A one-dimensional cluster A₂B₂C with contact forces

The real line holds two bosons A of mass 1, two bosons B of mass 2 and one particle C of mass 5. H = Σpᵢ²/2mᵢ + Σgᵢⱼδ(xᵢ − xⱼ) over ten pairs (ħ = 1), where g(AA) = 0, g(AB) = −3, g(AC) = −2, g(BB) = 2 and g(BC) = −2. Is A₂B₂C stable, and where is the bottom E of its spectrum?

Decimal bounds, including those on the margin of stability, are rounded outwards (lower ones down, upper ones up). Percentages come from the printed bounds.

A pair of reduced mass μ has the cusp exp(−κ|x|), with κ = −μg: κ(AA) = 0 × 1/2 = 0, κ(AB) = 3 × 2/3 = 2, κ(AC) = 2 × 5/6 = 5/3, κ(BB) = −2 × 1 = −2 and κ(BC) = 2 × 10/7 = 20/7. So AB is bound at −½ × 2 × 3 = −3, AC is bound at −½ × 5/3 × 2 = −5/3 and BC is bound at −½ × 20/7 × 2 = −20/7.

Hall–Post: the internal kinetic energy is the sum of the pairs' relative ones with weights (mᵢ + mⱼ)/11, and each weight divides that pair's energy. Dropping the BB repulsion leaves E ≥ −4 × 3/(3/11) − 2 × (5/3)/(6/11) − 2 × (20/7)/(7/11) = −26059/441 ≥ −59.0908.

Barta: E is at least the least Hψ/ψ of any positive ψ. The product ψ of the ten cusps cancels every δ, and decays in each gap at the rate a = Σκ of the pairs spanning it. With vᵢ = −∂ᵢ ln ψ/mᵢ, the 16 orderings up to reflection have
ordering | a | v | Hψ/ψ = −Σ½mv² | probability
AABBC | 17/3, 34/3, 172/21, 190/21 | −17/3, −17/3, 11/7, −3/7, 38/21 | −18941/441 | 0.0315
AABCB | 17/3, 34/3, 172/21, 34/7 | −17/3, −17/3, 11/7, 2/3, 17/7 | −18341/441 | 0.0587
AACBB | 17/3, 34/3, 96/7, 34/7 | −17/3, −17/3, −10/21, 31/7, 17/7 | −25661/441 | 0.0350
ABABC | 17/3, 137/21, 172/21, 190/21 | −17/3, −3/7, −5/3, −3/7, 38/21 | −11465/441 | 0.0547
ABACB | 17/3, 137/21, 172/21, 34/7 | −17/3, −3/7, −5/3, 2/3, 17/7 | −10865/441 | 0.1019
ABBAC | 17/3, 137/21, 239/21, 190/21 | −17/3, −3/7, −17/7, 7/3, 38/21 | −14573/441 | 0.0394
ABBCA | 17/3, 137/21, 239/21, 17/3 | −17/3, −3/7, −17/7, 8/7, 17/3 | −18283/441 | 0.0629
ABCAB | 17/3, 137/21, 137/21, 34/7 | −17/3, −3/7, 0, 5/3, 17/7 | −10375/441 | 0.1279
ABCBA | 17/3, 137/21, 137/21, 17/3 | −17/3, −3/7, 0, 3/7, 17/3 | −14323/441 | 0.0548
ACABB | 17/3, 239/21, 96/7, 34/7 | −17/3, −8/7, −7/3, 31/7, 17/7 | −20971/441 | 0.0349
ACBAB | 17/3, 239/21, 137/21, 34/7 | −17/3, −8/7, 17/7, 5/3, 17/7 | −14335/441 | 0.0733
BAABC | 34/7, 137/21, 172/21, 190/21 | −17/7, −5/3, −5/3, −3/7, 38/21 | −7517/441 | 0.0638
BAACB | 34/7, 137/21, 172/21, 34/7 | −17/7, −5/3, −5/3, 2/3, 17/7 | −6917/441 | 0.1189
BABAC | 34/7, 137/21, 239/21, 190/21 | −17/7, −5/3, −17/7, 7/3, 38/21 | −10625/441 | 0.0459
BACAB | 34/7, 137/21, 137/21, 34/7 | −17/7, −5/3, 0, 5/3, 17/7 | −6427/441 | 0.0746
BBAAC | 34/7, 96/7, 239/21, 190/21 | −17/7, −31/7, 7/3, 7/3, 38/21 | −17261/441 | 0.0218
The least value, in AACBB, proves E ≥ −25661/441 ≥ −58.1883. The probabilities go as 1/Πa, halved for ABCBA and BACAB with no separate mirror image, and averaging with their unrounded values gives E ≤ −28.5022.

The v need not be a gradient. Squaring ∂ᵢ + mᵢvᵢ proves E ≥ −max Σ½mv² whenever the separation speeds of two neighbours, before and after their exchange, add up to at least −2g: 0 for AA, 6 for AB, 4 for AC, −4 for BB and 4 for BC. The optimum rounds to this, with v reversed and negated in mirror images.
ordering | v | Σ½mv²
AABBC | −4.7, −4.7, 1.3, −0.7, 1.64 | 30.994
AABCB | −4.82, −4.82, 0.44, 0.78, 2.44 | 30.9006
AACBB | −4.16, −4.16, −0.26, 3.4, 1.4 | 30.9946
ABABC | −5.75, −1.62, −1.62, 0.23, 2.04 | 30.92475
ABACB | −5.54, −1.9, −1.16, 0.88, 3.07 | 30.9895
ABBAC | −5.27, −0.5, −2.5, 1.65, 1.92 | 30.9637
ABBCA | −5.14, −0.09, −2.09, 0.97, 4.7 | 30.98325
ABCAB | −5.4, −1.61, −0.04, 1.92, 3.46 | 30.9909
ABCBA | −5.4, −0.94, 0, 0.94, 5.4 | 30.9272
ACABB | −4.38, −1.14, −1.04, 3.79, 1.79 | 30.9502
ACBAB | −4.93, −1.26, 1.17, 2.34, 3.29 | 31.05225
BAABC | −3.9, −2.03, −2.03, 0.61, 2.12 | 30.939
BAACB | −3.93, −1.57, −1.57, 0.86, 3.35 | 30.9813
BABAC | −3.57, −2.34, −1.54, 1.82, 2.15 | 31.06675
BACAB | −3.78, −1.57, 0, 1.57, 3.78 | 31.0417
BBAAC | −2.02, −4.02, 1.18, 1.18, 1.94 | 31.0422
In ABCAB, for instance, AB has 3.79 + 2.21 = 6 with BACAB, BC has 1.57 + 2.43 = 4 with ACBAB, CA has 1.96 + 2.04 = 4 with ABACB and AB has 1.54 + 4.46 = 6 with ABCBA. Hence E ≥ −31.06675.

For an upper bound, let the rate in a gap depend freely on the two groups that it separates: a = 5.2 for A–AB₂C, 6 for B–A₂BC, 9.6 for C–A₂B₂, 10.2 for A₂–B₂C, 7.7 for AB–ABC, 11.3 for AC–AB₂, 12.8 for B₂–A₂C and 9.4 for BC–A₂B.
ordering | probability | v | Σ½mv² | contacts Σga
AABBC | 0.0437 | −5.2, −5, 0.4, −0.1, 1.92 | 35.41 | −30.6 + 18.8 − 19.2 = −31
AABCB | 0.0699 | −5.2, −5, 0.4, 0.68, 3 | 36.34 | −30.6 − 18.8 − 12 = −61.4
AACBB | 0.0513 | −5.2, −5, −0.52, 3.4, 3 | 47.26 | −20.4 − 25.6 + 12 = −34
ABABC | 0.0579 | −5.2, −1.25, −1.7, −0.1, 1.92 | 25.75 | −15.6 − 23.1 − 28.2 − 19.2 = −86.1
ABACB | 0.0926 | −5.2, −1.25, −1.7, 0.68, 3 | 26.68 | −15.6 − 23.1 − 18.8 − 12 = −69.5
ABBAC | 0.0481 | −5.2, −1.25, −1.8, 1.7, 1.92 | 28.98 | −15.6 + 15.4 − 33.9 − 19.2 = −53.3
ABBCA | 0.0889 | −5.2, −1.25, −1.8, 1.22, 5.2 | 35.56 | −15.6 + 15.4 − 22.6 − 10.4 = −33.2
ABCAB | 0.1130 | −5.2, −1.25, 0, 1.7, 3 | 25.53 | −15.6 − 15.4 − 15.4 − 18 = −64.4
ABCBA | 0.0652 | −5.2, −1.25, 0, 1.25, 5.2 | 30.17 | −15.6 − 15.4 − 15.4 − 15.6 = −62
ACABB | 0.0463 | −5.2, −1.22, −1.5, 3.4, 3 | 38.93 | −10.4 − 22.6 − 38.4 + 12 = −59.4
ACBAB | 0.0770 | −5.2, −1.22, 1.8, 1.7, 3 | 30.93 | −10.4 − 22.6 − 23.1 − 18 = −74.1
BAABC | 0.0501 | −3, −1.7, −1.7, −0.1, 1.92 | 21.12 | −18 − 28.2 − 19.2 = −65.4
BAACB | 0.0802 | −3, −1.7, −1.7, 0.68, 3 | 22.05 | −18 − 18.8 − 12 = −48.8
BABAC | 0.0417 | −3, −1.7, −1.8, 1.7, 1.92 | 24.35 | −18 − 23.1 − 33.9 − 19.2 = −94.2
BACAB | 0.0490 | −3, −1.7, 0, 1.7, 3 | 20.89 | −18 − 15.4 − 15.4 − 18 = −66.8
BBAAC | 0.0251 | −3, −3.4, 1.5, 1.7, 1.92 | 32.35 | 12 − 38.4 − 19.2 = −45.6
The unrounded entries give E ≤ −29.8981, and sums of 3, 8 and 24 such functions, with identical particles told apart and then symmetrized, give −30.0799, −30.2368 and −30.2888 (3.9 s).

Against E ≤ −30.2888, relative gaps are 95% for Hall–Post, 92% for Barta and 2.3% for the unrounded v, whose bound is −30.9798 (50 ms). Dropping the BB repulsion lowers that to −35.580. Uncertified, the optimum's multipliers (and the trial state) give probability 0.102 (0.110) to ABCAB, 0.086 (0.092) to ABACB and 0.100 (0.086) to ABBCA, the trial state's three likeliest orderings, while ⟨δ⟩ is 2.20 (2.18) for AA, 3.05 (2.98) for AB, 3.32 (3.27) for AC, 1.72 (2.05) for BB and 3.89 (3.98) for BC.

The same bound on the fragments gives thresholds of at least −17.8124 for B + A₂BC, at least −16.7240 for A + AB₂C, at least −13.1291 for AB + ABC, at least −12.8787 for C + A₂B₂, at least −9.0339 for BC + A₂B, at least −7.7177 for AC + AB₂, at least −4.4777 for A₂ + B₂C and at least −3.3569 for B₂ + A₂C. So A₂B₂C is stable, by at least 12.4764, or about 41% of |E|.